Raising a 2-RDM bound without knowing the answer: the π electrons of the benzenium ion with its C6–H12 and C6–H13 bonds stretched to 1.95 Å

The benzenium ion (C₆H₇⁺, SMILES C1=C[CH+]C=CC1, with its heavy atoms numbered from the left), with its C6–H12 and C6–H13 bonds stretched from 1.10 to 1.95 Å. Bond lengths in Å: C1–C2, C4–C5 1.37; C2–C3, C3–C4 1.40. We keep 4 electrons in 5 localized RHF/6-31G orbitals, and freeze the other 38. Filled in the mean field: 1 = π(C1–C2–C3), 2 = π(C3–C4–C5). Empty: 3 = π*(C2–C3–C4), 4 = π*(C1–C2), 5 = π*(C4–C5).

H = Σ h_pq E_pq + ½ Σ (pq|rs)(E_pq E_rs − δ_qr E_ps), where E_pq = a_p†a_q + b_p†b_q, and a and b annihilate up and down electrons. Our bounds are for this finite model, defined by these rounded integrals, with h_pq = h_qp, (pq|rs) = (qp|rs) = (rs|pq) and all others zero. Repulsion integrals under 15 were replaced by their mean field. All energies are in millihartree.
h11 = −1446, h22 = −1446, h33 = −1156, h44 = −1063, h55 = −1063, h12 = −54, h13 = 16, h14 = 29, h15 = 5, h23 = 16, h24 = −5, h25 = −29, h34 = −60, h35 = 60, h45 = −35
(11|11) = 402, (11|22) = 230, (11|33) = 331, (11|44) = 394, (11|55) = 213, (22|22) = 402, (22|33) = 331, (22|44) = 213, (22|55) = 394, (33|33) = 476, (33|44) = 268, (33|55) = 268, (44|44) = 471, (44|55) = 218, (55|55) = 471
(12|12) = 16, (13|13) = 63, (14|14) = 99, (23|23) = 63, (25|25) = 99, (34|34) = 23, (35|35) = 23
(11|13) = 42, (11|14) = −29, (11|15) = −31, (11|23) = −39, (11|24) = −23, (11|34) = −40, (11|35) = −17, (22|13) = −39, (22|15) = 23, (22|23) = 42, (22|24) = 31, (22|25) = 29, (22|34) = 17, (22|35) = 40, (33|12) = 45, (33|13) = −61, (33|14) = −54, (33|23) = −61, (33|25) = 54, (33|34) = −16, (33|35) = 16, (33|45) = 25, (44|12) = −18, (44|13) = 60, (44|14) = 44, (44|15) = −29, (44|23) = −19, (44|24) = −39, (44|34) = −23, (44|35) = −20, (55|12) = −18, (55|13) = −19, (55|15) = 39, (55|23) = 60, (55|24) = 29, (55|25) = −44, (55|34) = 20, (55|35) = 23
(12|13) = −20, (12|14) = −19, (12|23) = −20, (12|25) = 19, (13|23) = 20, (13|34) = −22, (14|24) = −16, (14|34) = 35, (14|45) = −20, (15|25) = −16, (23|35) = 22, (25|35) = 35, (25|45) = 20

We want a good lower bound on the energy E of the lowest singlet, and will compare with a trial state only at the end. The variational 2-RDM (two-electron reduced density matrix) lower bound, or bootstrap, is a semidefinite program. Its unknowns are the one- and two-body moments (expectation values), and it minimizes ⟨H⟩ under conditions that the true state meets. The moments that it finds, the minimizer, need not be those of any state. They can be taken real, and averaged over spin rotations. We start with the sum rules ⟨N⟩ = 4, ⟨E_pq N⟩ = 4⟨E_pq⟩ and ⟨S²⟩ = 0, and with ⟨O†O⟩ ≥ 0 for every O that removes two electrons (the P condition), adds two (Q) or moves one (G). At each step we try further conditions, going on to larger ones, up to a limit, if none gains much. We shortlist them by their results, and from that list keep the cheapest that gains at least two thirds as much as the best.

For orbital 1, say, α1 = a1†a1, β1 = b1†b1, α1′ = 1 − α1, n1 = E11, m1 = 2 − n1, S1 is its spin, and z1 projects on zero occupation. Numbers are computed in floating point unless they are called proved. Proved bounds are rounded outwards. Unproved energies and gains can be off by 1 in their last digit, as we round them so that they add up. Working uses the printed numbers, an expectation value given without working uses the unrounded moments, and a 0 may be a small number rounded.

Step 1. P, Q and G give −4133.257. We show a few of the moments, rounded, in units of 10⁻⁴.
moment | meaning | minimizer
m1 | holes in π(C1–C2–C3) | 612
m2 | holes in π(C3–C4–C5) | 612
n4 | electrons in π*(C1–C2) | 443
m1n4 | holes in π(C1–C2–C3) times electrons in π*(C1–C2) | 820
m2n5 | holes in π(C3–C4–C5) times electrons in π*(C4–C5) | 820
m1n3 | holes in π(C1–C2–C3) times electrons in π*(C2–C3–C4) | 559
S1·S2 | spin correlation of π(C1–C2–C3) and π(C3–C4–C5) | −42
S1·S5 | spin correlation of π(C1–C2–C3) and π*(C4–C5) | −11
S2·S4 | spin correlation of π(C3–C4–C5) and π*(C1–C2) | −11
E41² | a pair from π(C1–C2–C3) to π*(C1–C2) | −2647
E52² | a pair from π(C3–C4–C5) to π*(C4–C5) | −2647
E31² | a pair from π(C1–C2–C3) to π*(C2–C3–C4) | −1679

Erdahl's T1 condition is ⟨O†O + OO†⟩ ≥ 0 for any sum O of products of three annihilators. The three-body terms cancel. T2 is like T1, but for products of a creator followed by two annihilators. The negative eigenvalues of the whole T1 matrix, over spin orbitals, add up to −893 in those units, with most weight on products of the orbitals 113 (11%), 223 (11%), 134 (11%) and 235 (11%). Those of T2 add up to −6010, led by 4†23 (4%), 5†13 (4%), 4†13 (4%) and 5†23 (4%).

To find the numbered tests, we scan thousands of simple inequalities at the minimizer, and pick a few that it breaks, favouring short ones with a large estimated gain.

(1) This tests the amplitude for moving an electron from π(C1–C2–C3) to π*(C2–C3–C4) with the T2 operators u = b3†a1a3, v = b1†a1a3 and w = b2†a1a3, writing (u,v) for ⟨u†v + vu†⟩.
(u,u) = ⟨α1α3β3′ + α1′α3′β3⟩ = ⟨α3 − α1′α3 + α1′β3 − α3β3⟩ = 169 − 140 + 140 − 162 = 7
(v,v) = ⟨α1β1′α3 + α1′β1α3′⟩ = ⟨α1′ − α1′β1′ − α1′α3 + β1′α3⟩ = 306 − 269 − 140 + 140 = 37
(w,w) = ⟨α1β2′α3 + α1′β2α3′⟩ = ⟨α1′ − α1′β2′ − α1′α3 + β2′α3⟩ = 306 − 148 − 140 + 140 = 158
(u,v) = ⟨b3†b1α1′ − b3†b1α3⟩ = 30 − 7 = 23
(u,w) = ⟨b3†b2α1′ − b3†b2α3⟩ = −34 − 7 = −41
(v,w) = ⟨b2†b1α1′ − b2†b1α3⟩ = 22 − (−18) = 40
For O = 4u − 2v + w, (O,O) = 16(7) + 4(37) + 158 − 16(23) + 8(−41) − 4(40) = −438, which is impossible.

(2) This tests the amplitude for moving a pair from π(C3–C4–C5) to π*(C2–C3–C4) with the T1 operators u = a2b2a5, v = a2b3a5 and w = a3b3a5.
(u,u) = ⟨α2β2α5 + α2′β2′α5′⟩ = ⟨α5 + α2′β2′ − α2′α5 − β2′α5⟩ = 222 + 269 − 206 − 204 = 81
(v,v) = ⟨α2β3α5 + α2′β3′α5′⟩ = ⟨α2′ − α2′β3 − α2′α5 + β3α5⟩ = 306 − 140 − 206 + 59 = 19
(w,w) = ⟨α3β3α5 + α3′β3′α5′⟩ = ⟨1 − α3 − β3 − α5 + α3β3 + α3α5 + β3α5⟩ = 10000 − 169 − 169 − 222 + 162 + 55 + 59 = 9716
(u,v) = ⟨−b3†b2α2′ + b3†b2α5⟩ = −30 + (−17) = −47
(u,w) = ⟨a3†b3†b2a2⟩ = −840
(v,w) = ⟨−a3†a2 + a3†a2β3 + a3†a2α5⟩ = −(−52) + 7 + (−14) = 45
For O = 13u + 12v + w, (O,O) = 169(81) + 144(19) + 9716 + 312(−47) + 26(−840) + 24(45) = −9283, which is impossible.

T2′ extends T2 by letting each of its two squares add its own single annihilators, on any of the same orbitals, to O. Braces limit O to some orbitals. Three sets in braces give the orbitals for each of O's three factors. Doublet or quartet limits O to that spin. We can ask that a few orbitals have a positive reduced density matrix, with only the electron numbers and spins that the other orbitals can complete. Its higher moments are new unknowns, shared with any other condition on those orbitals.
A condition's cost is its number of Lagrange multipliers: one for an equation or inequality, and r(r + 1)/2 for each spin block with r rows, which makes 1000 for P, Q and G. Its least eigenvalue is that of its matrix at the current minimizer, in the moments' units, with a row for each distinct product of operators. Its gain is the rise in the bound when we add it and solve again. A density matrix has a row for each allowed state. Higher moments are chosen to make the least eigenvalue as large as possible, even where kept conditions share them.
To search for good orbitals for a type of condition, we estimate the gains of many choices, solve with up to three of the most promising, and list the best. Other candidates may just take the orbitals of a numbered test. In all we solve with 14 conditions, and list 7.
condition | cost | least eigenvalue | gain
(1) alone | 1 | – | 0.275
(2) alone | 1 | – | 0.503
quartet T2 on {2,3} | 3 | −6.1 | 0.025
T1 on {5}{2,3}{2,3} | 11 | −46 | 0.636
density matrix of {2,3} | 15 | −2.0 | 0.034
T2 on {1,2,3,4}†{1}{3} | 46 | −26 | 0.366
T2′ on {3}†{3}{1,2} | 58 | −6.1 | 0.029
We keep (2) alone, and the bound rises to −4132.754.

Step 2. From here on we mostly pick moments that have changed a lot, or that a test below depends on.
moment | meaning | last minimizer | minimizer
n3 | electrons in π*(C2–C3–C4) | 338 | 319
m1n4 | holes in π(C1–C2–C3) times electrons in π*(C1–C2) | 820 | 838
m1n5 | holes in π(C1–C2–C3) times electrons in π*(C4–C5) | 304 | 243
n3n5 | electrons in π*(C2–C3–C4) times electrons in π*(C4–C5) | 228 | 157
E53 | an electron from π*(C2–C3–C4) to π*(C4–C5) | −63 | −87

The negative eigenvalues of T1 add up to −821, led by 113 (13%), 134 (10%), 235 (9%) and 114 (9%). Those of T2 add up to −5409, led by 4†13 (6%), 5†13 (4%), 4†23 (4%) and 3†14 (4%).

(3) This tests the amplitude for moving an electron from π(C1–C2–C3) to π*(C2–C3–C4) with the T2 operators u = b3†a1a3, v = b2†a2a3 and w = b2†a1a3.
(u,u) = ⟨α1α3β3′ + α1′α3′β3⟩ = ⟨α3 − α1′α3 + α1′β3 − α3β3⟩ = 159 − 135 + 133 − 151 = 6
(v,v) = ⟨α2β2′α3 + α2′β2α3′⟩ = ⟨α2′ − α2′β2′ − α2′α3 + β2′α3⟩ = 303 − 264 − 124 + 124 = 39
(w,w) = ⟨α1β2′α3 + α1′β2α3′⟩ = ⟨α1′ − α1′β2′ − α1′α3 + β2′α3⟩ = 300 − 137 − 135 + 124 = 152
(u,v) = ⟨−a2†b3†b2a1⟩ = −18
(u,w) = ⟨b3†b2α1′ − b3†b2α3⟩ = −29 − 4 = −33
(v,w) = ⟨−a2†a1 + a2†a1β2′ + a2†a1α3⟩ = −49 + 23 + (−18) = −44
For O = 4u + 2v + w, (O,O) = 16(6) + 4(39) + 152 + 16(−18) + 8(−33) + 4(−44) = −324, which is impossible.

(4) This tests the amplitude for moving a pair from π(C1–C2–C3) to π*(C2–C3–C4) with the T1 operators u = a1b1a4, v = a1b3a4 and w = a3b3a4.
(u,u) = ⟨α1β1α4 + α1′β1′α4′⟩ = ⟨α4 + α1′β1′ − α1′α4 − β1′α4⟩ = 229 + 262 − 211 − 208 = 72
(v,v) = ⟨α1β3α4 + α1′β3′α4′⟩ = ⟨α1′ − α1′β3 − α1′α4 + β3α4⟩ = 300 − 133 − 211 + 64 = 20
(w,w) = ⟨α3β3α4 + α3′β3′α4′⟩ = ⟨1 − α3 − β3 − α4 + α3β3 + α3α4 + β3α4⟩ = 10000 − 159 − 159 − 229 + 151 + 63 + 64 = 9731
(u,v) = ⟨−b3†b1α1′ + b3†b1α4⟩ = −27 + (−21) = −48
(u,w) = ⟨a3†b3†b1a1⟩ = −785
(v,w) = ⟨−a3†a1 + a3†a1β3 + a3†a1α4⟩ = −(−32) + 5 + (−18) = 19
For O = 13u + 12v + w, (O,O) = 169(72) + 144(20) + 9731 + 312(−48) + 26(−785) + 24(19) = −10151, which is impossible.

We solve with 19 conditions, and list 9.
condition | cost | least eigenvalue | gain
quartet T2 on {1,2,3,4,5}†{2}{5} | 15 | −21 | 0.122
density matrix of {1,3} | 15 | −1.3 | 0.016
T1 on {1,3,4} | 37 | −50 | 0.804
T2 on {2,3}†{3}{1,2} | 46 | −17 | 0.126
(4) for every choice of orbitals | 60 | – | 0.515
T2 on {1,2,3,4,5}†{1}{3} | 70 | −25 | 0.278
density matrix of {1,2,3} | 91 | −9.0 | 1.587
T2′ on {1,3}†{4}{1,3} | 115 | −24 | 0.260
T1 on {1,3}{3,4}{1,4,5} | 130 | −61 | 1.159
We keep the density matrix of {1,2,3}, and the bound rises to −4131.167.

Step 3.
moment | meaning | last minimizer | minimizer
z1 | π(C1–C2–C3) empty | 262 | 238
m1m2 | holes in π(C1–C2–C3) times holes in π(C3–C4–C5) | 494 | 241
m1n5 | holes in π(C1–C2–C3) times electrons in π*(C4–C5) | 243 | 168
n3n4 | electrons in π*(C2–C3–C4) times electrons in π*(C1–C2) | 255 | 57
E43 | an electron from π*(C2–C3–C4) to π*(C1–C2) | 59 | 99

The negative eigenvalues of T1 add up to −412, led by 114 (11%), 134 (10%), 225 (10%) and 235 (10%). Those of T2 add up to −1908, led by 1†25 (4%), 2†14 (4%), 1†12 (4%) and 2†12 (4%).

(5) This tests the amplitude for moving a pair from π(C1–C2–C3) to π*(C2–C3–C4) with the T1 operators u = a1b1a4, v = a1b3a4, w = a1a4b5 and x = a3b3a4.
(u,u) = ⟨α1β1α4 + α1′β1′α4′⟩ = ⟨α4 + α1′β1′ − α1′α4 − β1′α4⟩ = 56
(v,v) = ⟨α1β3α4 + α1′β3′α4′⟩ = ⟨α1′ − α1′β3 − α1′α4 + β3α4⟩ = 24
(w,w) = ⟨α1α4β5 + α1′α4′β5′⟩ = ⟨α1′ − α1′α4 − α1′β5 + α4β5⟩ = 71
(x,x) = ⟨α3β3α4 + α3′β3′α4′⟩ = ⟨1 − α3 − β3 − α4 + α3β3 + α3α4 + β3α4⟩ = 9648
(u,v) = ⟨−b3†b1α1′ + b3†b1α4⟩ = −20
(u,w) = ⟨b5†b1α1′ − b5†b1α4⟩ = −26
(u,x) = ⟨a3†b3†b1a1⟩ = −721
(v,w) = ⟨b5†b3α1′ − b5†b3α4⟩ = −12
(v,x) = ⟨−a3†a1 + a3†a1β3 + a3†a1α4⟩ = 28
(w,x) = ⟨−a3†b3†b5a1⟩ = −5
For O = 14u + 8v + 5w + x, (O,O) = 196(56) + 64(24) + 25(71) + 9648 + 224(−20) + 140(−26) + 28(−721) + 80(−12) + 16(28) + 10(−5) = −4935, which is impossible.

(6) This tests the amplitude for moving an electron from π(C1–C2–C3) to π*(C4–C5) with the T2 operators u = b5†a2a5, v = b1†a2a5, w = b2†a1a5 and x = b4†a1a5.
(u,u) = ⟨α2α5β5′ + α2′α5′β5⟩ = ⟨α5 − α2′α5 + α2′β5 − α5β5⟩ = 218 − 202 + 198 − 199 = 15
(v,v) = ⟨β1′α2α5 + β1α2′α5′⟩ = ⟨α2′ − β1′α2′ + β1′α5 − α2′α5⟩ = 292 − 78 + 38 − 202 = 50
(w,w) = ⟨α1β2′α5 + α1′β2α5′⟩ = ⟨α1′ − α1′β2′ − α1′α5 + β2′α5⟩ = 290 − 78 − 46 + 198 = 364
(x,x) = ⟨α1β4′α5 + α1′β4α5′⟩ = ⟨α5 + α1′β4 − α1′α5 − β4α5⟩ = 218 + 199 − 46 − 22 = 349
(u,v) = ⟨b5†b1α2′ − b5†b1α5⟩ = 16 − (−13) = 29
(u,w) = ⟨−a1†b5†b2a2⟩ = 18
(u,x) = ⟨−a1†b5†b4a2⟩ = −58
(v,w) = ⟨−a2†b2†b1a1⟩ = −45
(v,x) = ⟨−a2†b4†b1a1⟩ = −18
(w,x) = ⟨b4†b2α1′ − b4†b2α5⟩ = −15 − (−6) = −9
For O = 9u − 4v − w + x, (O,O) = 81(15) + 16(50) + 364 + 349 − 72(29) − 18(18) + 18(−58) + 8(−45) − 8(−18) − 2(−9) = −926, which is impossible.

We solve with 25 conditions, and list 12.
condition | cost | least eigenvalue | gain
T1 on {4}{1,3}{1,3,5} | 42 | −26 | 0.279
quartet T2 on {1,2,4} | 45 | −21 | 0.078
T2′ on {1,2,4}†{1}{4} | 84 | −4.9 | 0.010
density matrix of {1,3,4} | 91 | −1.9 | 0.389
quartet T2 on {1,2,3,4,5}†{1,4}{2,4} | 120 | −33 | 0.309
(5) for every choice of orbitals | 120 | – | 0.168
T1 on {1,3}{3,4}{1,4,5} | 130 | −30 | 0.432
T2 on {1,2,4,5}†{5}{1,2} | 172 | −19 | 0.153
T1 on {1,3,4,5} | 220 | −31 | 0.449
T1 on {1,2,3}{1,2,3}{2,3,4,5} | 379 | −36 | 0.908
quartet T2 on {1,2,3,4,5}†{1,3,5}{2,3,5} | 465 | −37 | 1.017
T2′ on {1,2,4,5}†{5}{1,2,4} | 606 | −23 | 0.199
We keep T1 on {1,2,3}{1,2,3}{2,3,4,5}, and the bound rises to −4130.259.

Step 4.
moment | meaning | last minimizer | minimizer
m1 | holes in π(C1–C2–C3) | 580 | 540
m2 | holes in π(C3–C4–C5) | 584 | 540
z2 | π(C3–C4–C5) empty | 239 | 225
E53m2 | an electron from π*(C2–C3–C4) to π*(C4–C5), times holes in π(C3–C4–C5) | −139 | −110
E31E34 | electrons from π(C1–C2–C3) to π*(C2–C3–C4) and from π*(C1–C2) to π*(C2–C3–C4) | −37 | −28

The negative eigenvalues of T1 add up to −173, led by 113 (15%), 223 (15%), 114 (12%) and 225 (12%). Those of T2 add up to −1130, led by 4†14 (4%), 5†25 (4%), 4†23 (4%) and 5†13 (4%).

(7) This tests the amplitude for moving a pair from π(C3–C4–C5) to π*(C2–C3–C4) with the T1 operators u = a2b2a5, v = a2b2a3, w = a3b3a5 and x = a3a5b5.
(u,u) = ⟨α2β2α5 + α2′β2′α5′⟩ = ⟨α5 + α2′β2′ − α2′α5 − β2′α5⟩ = 57
(v,v) = ⟨α2β2α3 + α2′β2′α3′⟩ = ⟨α3 + α2′β2′ − α2′α3 − β2′α3⟩ = 207
(w,w) = ⟨α3β3α5 + α3′β3′α5′⟩ = ⟨1 − α3 − β3 − α5 + α3β3 + α3α5 + β3α5⟩ = 9676
(x,x) = ⟨α3α5β5 + α3′α5′β5′⟩ = ⟨1 − α3 − α5 − β5 + α3α5 + α3β5 + α5β5⟩ = 9676
(u,v) = ⟨a5†a3 − a5†a3α2′ − a5†a3β2′⟩ = 10
(u,w) = ⟨a3†b3†b2a2⟩ = −693
(u,x) = ⟨−a3†b5†b2a2⟩ = −148
(v,w) = ⟨−a5†b3†b2a2⟩ = −148
(v,x) = ⟨a5†b5†b2a2⟩ = −1284
(w,x) = ⟨b5†b3 − b5†b3α3 − b5†b3α5⟩ = −4
For O = 12u + 6v + w + x, (O,O) = 144(57) + 36(207) + 9676 + 9676 + 144(10) + 24(−693) + 24(−148) + 12(−148) + 12(−1284) + 2(−4) = −924, which is impossible.

We solve with 11 conditions, and list 7.
condition | cost | least eigenvalue | gain
(7) alone | 1 | – | 0.021
T1 on {2,3,5} | 37 | −7.2 | 0.052
T2′ on {1,5}†{1,2}{2,5} | 231 | −5.0 | 0.004
quartet T2 on {1,2,3,4,5}†{1,3,5}{2,3,5} | 465 | −22 | 0.382
density matrix of {1,3,4,5} | 475 | −1.7 | 0.738
T2 on {1,3,4}†{1,3}{2,3,4} | 681 | −10 | 0.108
all of T1 | 875 | −34 | 0.769
We keep the density matrix of {1,3,4,5}, and the bound rises to −4129.521.

Step 5.
moment | meaning | last minimizer | minimizer
m2 | holes in π(C3–C4–C5) | 540 | 500
n4 | electrons in π*(C1–C2) | 408 | 384
m1m2 | holes in π(C1–C2–C3) times holes in π(C3–C4–C5) | 205 | 99
m2n4 | holes in π(C3–C4–C5) times electrons in π*(C1–C2) | 151 | 66
E21E41 | electrons from π(C1–C2–C3) to π(C3–C4–C5) and from π(C1–C2–C3) to π*(C1–C2) | 26 | 52

The negative eigenvalues of T1 add up to −66, led by 125 (17%), 223 (17%), 113 (11%) and 134 (11%). Those of T2 add up to −424, led by 2†12 (7%), 2†14 (6%), 4†14 (6%) and 3†25 (5%).

(8) This tests the amplitude for moving an electron from π(C3–C4–C5) to π*(C1–C2) with the T2 operators u = b4†a1a4, v = b2†a1a2, w = b2†a1a4 and x = b1†a2a4.
(u,u) = ⟨α1α4β4′ + α1′α4′β4⟩ = ⟨α4 − α1′α4 + α1′β4 − α4β4⟩ = 192 − 182 + 178 − 184 = 4
(v,v) = ⟨α1α2β2′ + α1′α2′β2⟩ = ⟨β2′ + α1′α2′ − α1′β2′ − α2′β2′⟩ = 250 + 13 − 37 − 221 = 5
(w,w) = ⟨α1β2′α4 + α1′β2α4′⟩ = ⟨α1′ − α1′β2′ − α1′α4 + β2′α4⟩ = 255 − 37 − 182 + 16 = 52
(x,x) = ⟨β1′α2α4 + β1α2′α4′⟩ = ⟨α2′ − β1′α2′ + β1′α4 − α2′α4⟩ = 250 − 37 + 178 − 17 = 374
(u,v) = ⟨−a2†b4†b2a4⟩ = −1
(u,w) = ⟨b4†b2α1′ − b4†b2α4⟩ = −2 − 8 = −10
(u,x) = ⟨−a2†b4†b1a1⟩ = −26
(v,w) = ⟨−a4†a2α1′ + a4†a2β2′⟩ = −(−6) + 3 = 9
(v,x) = ⟨a4†b2†b1a1⟩ = 26
(w,x) = ⟨−a2†b2†b1a1⟩ = −50
For O = 6u − 5v + 3w + x, (O,O) = 36(4) + 25(5) + 9(52) + 374 − 60(−1) + 36(−10) + 12(−26) − 30(9) − 10(26) + 6(−50) = −331, which is impossible.

We solve with 21 conditions, and list 11.
condition | cost | least eigenvalue | gain
T2 on {1,2,4}†{1,2}{2,4} | 276 | −12 | 0.040
quartet T2 on {1,2,4,5} | 300 | −15 | 0.113
T1 on {2,3}{2,3,5}{1,2,4,5} | 328 | −4.6 | 0.053
density matrices of {1,2,4}, {1,2,5}, {2,3,4} and {2,3,5} | 364 | −1.4 | 0.223
T2 on {1,2,4} | 423 | −12 | 0.040
all of T1 | 875 | −14 | 0.286
T2′ on {1,2,5}†{1,2}{1,4,5} | 981 | −7.9 | 0.085
quartet T2 | 1275 | −17 | 0.353
T2′ on {1,2,4,5} | 2928 | −15 | 0.139
T2 on {1,2,3,4,5}†{1,3,5}{2,3,5} | 2950 | −7.2 | 0.146
T2′ on {1,2,3,4}†{1,2,3,4,5}{1,2,3,4,5} | 6925 | −22 | 0.422
We keep all of T1, and the bound rises to −4129.235.

We stop here, at our limit of five steps.

How much is still missing? The bound has risen by 4.022, while the sum of T2's negative eigenvalues, in units of 10⁻⁴, has gone from −6010 to −128. But that sum can't see what T2 itself misses, so a small one doesn't mean a small gap. To know, we need an upper bound.
A configuration lists the number of electrons in each orbital. The upper bound comes from a trial state, here the lowest singlet eigenvector, at −4129.035. Its main configurations, with their weights rounded down, are 22000 95.1%, 02020 1.6%, 20002 1.6%, 20200 0.41%, 02200 0.41%, 11200 0.15%. So the gap was 4.222 and is now 0.200, with 95% of it closed.

These five additions cost 1821. Leaving out each addition in turn would lose 0.000, 0.034, 0.000, 0.255 and 0.286. So T1 on {1,2,3}{1,2,3}{2,3,4,5}, for one, could now be dropped. For comparison, P, Q and G would leave 0.627 with all of T1 at a cost of 875, or 0.023 with all of T2′ at a cost of 10455.

For the conditions that we kept, the Lagrange multipliers write H as a constant plus terms with nonnegative expectation values (a sum-of-squares certificate, too long to print). Rounding them and the trial state, checking in exact arithmetic and rounding the result outwards proves −4129.236 ≤ E ≤ −4129.034.
Evaluating the certificate in the trial state shows where the remaining gap is, rounded so as to add up: 0.029 in P, 0.034 in Q, 0.024 in G, 0.023 in the density matrix of {1,2,3}, 0.018 in the density matrix of {1,3,4,5} and 0.072 in all of T1. The other conditions have under 0.001 each.